Moment bounds for a ligand-bridged pair of ions of spin 1/2 and 1, with a hole

The cluster has four orbitals and four electrons, with model parameters in eV:
- ion A: orbital d₁ at ε = 1; U = 4
- ligand L: orbital p at ε = 0; no interaction
- ion B: orbitals d₁ and d₂ at ε = −1.4; U = 4, J = 0.8
Each atom has Σ εᵢnᵢ + U Σ nᵢ↑nᵢ↓, plus Kanamori's (U − 5J/2)nᵢnⱼ − 2J Sᵢ·Sⱼ + J(c†ᵢ↑c†ᵢ↓cⱼ↓cⱼ↑ + h.c.) for each pair of its orbitals. The hopping −t Σσ (c†ᵢσ cⱼσ + h.c.) has t = 1.2 for A(d₁)–L(p) and B(d₁)–L(p).

E(S) is this finite model's lowest energy with total spin S, measured from −1.2 eV, the rounded minimum without hopping. Do high-degree operators on single atoms or bilinears between atoms give the better lower bound?

Bounds are rounded outwards (lower ones down, upper ones up, after a tiny safety margin that can shift even round values). Gaps and percentages come from the printed numbers, and those marked ≤ are rounded up.

Writing n(s) for n electrons with spin s, the interacting atoms have these lowest energies at and near their fillings:
- A: 0(0) at 0; 1(1/2) at 1
- B: 1(1/2) at −1.4; 2(0) at 0.4; 2(1) at −1.2; 3(1/2) at 3.8

Without hopping, a lowest state has 0(0) on A, 2(0) on L and 2(1) on B, at −1.2. With it, numerical eigenvectors give E(0) ≤ −1.13930, E(1) ≤ −1.85607 and E(2) ≤ 1.0001. For certified lower bounds we minimize ⟨H⟩ over symmetric moments that make ⟨X†Y⟩ positive semidefinite for X and Y in one list for the whole cluster, in a state annihilated by Σnᵢ − 4, by the total Sᶻ − S and S⁺, and by operators that lead to an impossible sector. The list always has 1, c, c† and the bilinears within each atom.

One route adds the bilinears between atoms, which gives the D, Q and G conditions. The other makes each interacting atom's density matrix positive, and adds the spin-½ parts of its cubic operators c†cc and quintic ones c†c†ccc, with adjoints, in which just one orbital, a hopping one, appears an odd number of times. For example, with B's orbitals numbered in order, the commutator of c₁↑ with that atom's energy is −1.4c₁↑ + 4n₁↓c₁↑ + 1.6n₂↑c₁↑ + 2.4n₂↓c₁↑ − 0.8S⁻₂c₁↓ + 0.8c†₁↓c₂↓c₂↑. Spin dressing adds Sᶻc↑ + S⁻c↓, with an ion's spin and another atom's hopping electron.

constraints | moments for each S | seconds | E(0) ≥ | E(1) ≥ | gap/|E(1)|
atomic density matrices | 32, 59 | 0.08 | −2.513 | −2.382 | 28%
those + cubic | 46, 87 | 0.09 | −2.084 | −1.8850 | 1.6%
those + cubic + quintic | 58, 111 | 0.1 | −2.084 | −1.8848 | 1.5%
DQG | 53, 114 | 0.1 | −1.1502 | −1.85608 | ≤0.01%
DQG + atomic density matrices | 56, 119 | 0.1 | −1.1476 | −1.85608 | ≤0.01%
both routes | 72, 151 | 0.1 | −1.1408 | −1.85608 | ≤0.01%
both + spin dressing | 95, 205 | 0.2 | −1.1404 | −1.85608 | ≤0.01%

For the triplet, which hopping takes down to −1.86 eV, DQG ends within 0.01 meV, while the atomic route leaves 28.73 meV. The trial states put the singlet 716.77 meV above the triplet, and the table proves at least 715.67 meV. These are some uncertified optimal moments for S = 1, each rounded on its own, where a hop is Σσ (c†c + h.c.).

mean of | first row | with cubic | DQG | last row | trial state, symmetrized
electrons in A(d₁) | 0.740 | 0.620 | 0.600 | 0.600 | 0.600
electrons in L(p) | 1.260 | 1.470 | 1.492 | 1.492 | 1.492
electrons in B(d₁) | 1.000 | 0.910 | 0.908 | 0.908 | 0.908
electrons in B(d₂) | 1.000 | 1.000 | 1.000 | 1.000 | 1.000
spin squared on A | 0.555 | 0.431 | 0.411 | 0.411 | 0.411
spin squared on B | 1.884 | 1.786 | 1.785 | 1.785 | 1.785
hop A(d₁)–L(p) | 1.489 | 1.420 | 1.422 | 1.422 | 1.422
hop L(p)–B(d₁) | 1.190 | 0.871 | 0.842 | 0.842 | 0.842
spin product of A and B | 0.073 | 0.118 | 0.183 | 0.183 | 0.183

Scaling every hopping changes the comparison as follows, leaving out rows with a trial energy above −0.005 eV.

S | factor | E(S) ≤ | with cubic | gap | DQG | gap
0 | 2 | −4.0211 | −5.142 | 28% | −4.0237 | 0.065%
0 | 4 | −10.4726 | −11.675 | 11% | −10.4743 | 0.016%
1 | 0.25 | −0.18269 | −0.18338 | ≤0.38% | −0.18270 | ≤0.01%
1 | 0.5 | −0.62577 | −0.6336 | 1.3% | −0.62578 | ≤0.01%
1 | 2 | −4.81252 | −4.8557 | 0.90% | −4.81253 | ≤0.01%
1 | 4 | −11.28004 | −11.3083 | 0.25% | −11.28005 | ≤0.01%